A moment bootstrap for the spinless model with two repulsions on the dimerized chain at n = 3/8

Spinless fermions move on an infinite one-dimensional lattice with sites A and B in each cell. Each cell's bonds, with the far end's cell offset in brackets, are of three types:
  α (strong): A–B, with t = 1, V = 1
  β (weak): B–A(1), with t = 0.5, V = 0.5
  γ (farther pairs): A–A(1), B–B(1), with t = 0, V = 0.75
Each site has four bonds.

  H = Σ_bonds [−t T_ij + V n_i n_j],

with T_ij = c†_i c_j + h.c. and n_i = c†_i c_i. There are n = 3/8 fermions per site, or 3/4 per cell, and e is the ground-state energy per site. Which families of operators raise the lower bound on e most?

Bounds on e are rounded outwards (lower ones down, upper ones up), and a tiny safety margin can shift even round values. Gaps and percentages come from the rounded bounds.

For any operators O_a, the matrix ⟨O_a† O_b⟩ is positive semidefinite. The expectation values (moments) of a ground state averaged over the symmetries of H obey this. So the least energy of all symmetric moments that do, and that have the given density, is a lower bound, which a sum of squares certifies. Sites are named by position, so B1 is site B of cell 1. The equation of motion
  [c(A1), H] = −0.5 c(B0) − c(B1) + 0.75 [n(A0) + n(A2)] c(A1) + 0.5 n(B0) c(A1) + n(B1) c(A1)
suggests which O to try.

Positive density matrices on single bonds, kept throughout, give e ≥ −0.56251. At that optimum the amplitudes g = ⟨c†_i c_j⟩ around a site have Σg² = 2 × 0.375² + 2 × 0.000² ≈ 0.281, above Pauli's limit ⟨n⟩(1 − ⟨n⟩) = 0.375 × 0.625 ≈ 0.234. Operators are taken from windows: those of radius 0 to 4, counted in bonds, around the sites B0 A1 hold 2, 6, 10, 14 and 18 sites. Taking as O every c_i and c†_i in the largest window gives −0.45976. With windows of radius 0, 1, 2, 3 and 4 this bound is −0.56251, −0.47176, −0.46281, −0.46054 and −0.45976.

Upper bounds come from trial states. Uncorrelated sites, filled at random, have energy 27/128. A Hartree–Fock state with about equal densities on all sites gives e ≤ −0.33023. Matrix-product states of bond dimension 16, 40 and 100 give e ≤ −0.33683, −0.33689 and −0.33690. A gap is the distance from a lower bound to −0.33690, relative to the energy 27/128 + 0.33690 ≈ 0.54784 gained over the uncorrelated sites.

Each round now tries every remaining family and keeps the best. One-site operators fill the window of radius 3, and the others that of radius 2, which has 17 bonds. Here a pair i, j is a bond; a triple i, j, k is any three connected sites; l is two bonds from i; ñ_i = n_i − ½. Adjoints are included. The 6-site ρ is the density matrix of the sites A0 B0 A1 B1 A2 B2. A ground state also has ⟨[H, O]⟩ = 0, which is tried for number-conserving O of low degree whose equation needs no new moments. Trials above a size limit were skipped. Each entry is the rise of the rounded lower bound, in percent of the distance 0.12286 from −0.45976 to the upper bound, and 0 stands for anything under 0.05.
family | new moments at first | round 1 | round 2 | round 3
{n_i, c†_i c_j} | 114 | 88.2 | 0.4 | 0
c_i c_j | 36 | 67.5 | 0 | 0
ñ_i c_j | 193 | 92.7 | 1.7 | 0.7
ñ_i ñ_j | 31 | 25.4 | 0 | 0
c†_i c_j c_k | 753 | 0 | 2.5 | kept
ñ_i ñ_j c_k | 847 | 88.1 | 2.0 | not tried
c_i c_j c_k | 165 | 25.4 | 0.3 | 0.1
c†_i c_l | 47 | 0 | 0 | 0
c_i c_l | 29 | 0 | 0 | 0
ñ_i c_l | 155 | 0 | 1.1 | 0.5
6-site ρ | 240 | 94.4 | kept | kept
⟨[H, O]⟩ = 0 | 0 | no equations | 0.2 | 0
Once 6-site ρ is in, the gain from c†_i c_j c_k grows from 0% to 2.5%. Once 6-site ρ is in, the gain from ñ_i c_l grows from 0% to 1.1%. Most of what ñ_i c_j offered in round 1 is also supplied by 6-site ρ. Most of what {n_i, c†_i c_j} offered in round 1 is also supplied by 6-site ρ.

In the ladder each row adds to those above it. The last columns are some uncertified means at one optimum. Sums and limits use their unrounded values.
added | moments | largest matrix | seconds for this solve alone | lower bound | gap | T_ij on α | n_i n_j on α | T_ij on β | n_i n_j on β | n_i n_j on γ | Σg² | Pauli's limit
bonds only | 7 | 2 | <0.1 | −0.56251 | 41% | 0.750 | 0.000 | 0.750 | 0.000 | 0.000 | 0.281 | 0.234
c_i | 29 | 18 | <0.1 | −0.45976 | 22% | 0.698 | 0.000 | 0.443 | 0.000 | 0.000 | 0.197 | 0.234
6-site ρ | 269 | 20 | 0.2 | −0.34379 | 1.3% | 0.689 | 0.013 | 0.440 | 0.086 | 0.111 | 0.193 | 0.234
c†_i c_j c_k | 917 | 102 | 2 | −0.34074 | 0.70% | 0.694 | 0.013 | 0.422 | 0.092 | 0.109 | 0.189 | 0.234
ñ_i c_j | 1391 | 136 | 5 | −0.33991 | 0.55% | 0.696 | 0.013 | 0.420 | 0.093 | 0.111 | 0.190 | 0.234

From the bound −0.33991 after round 3, leaving out c_i costs 0.00322; c†_i c_j c_k costs 0.00178; ñ_i c_j costs 0.00083; 6-site ρ costs 0.00010.

The gap 0.00301 of the best bound splits among the terms of H by the difference of their uncertified means:
term | coefficient per site | mean in the bound | in the best trial state | part of the gap
T_ij on α bonds | −0.5 | 0.69579 | 0.69890 | −0.0016
n_i n_j on α bonds | 0.5 | 0.01254 | 0.01235 | −0.0001
T_ij on β bonds | −0.25 | 0.42006 | 0.41053 | 0.0024
n_i n_j on β bonds | 0.25 | 0.09321 | 0.09690 | 0.0009
n_i n_j on γ bonds | 0.75 | 0.11124 | 0.11304 | 0.0014

Result: −0.33991 ≤ e ≤ −0.33690, a gap of 0.55%. The best mean-field energy found, −0.33023, is too high by 0.00667 to 0.00968.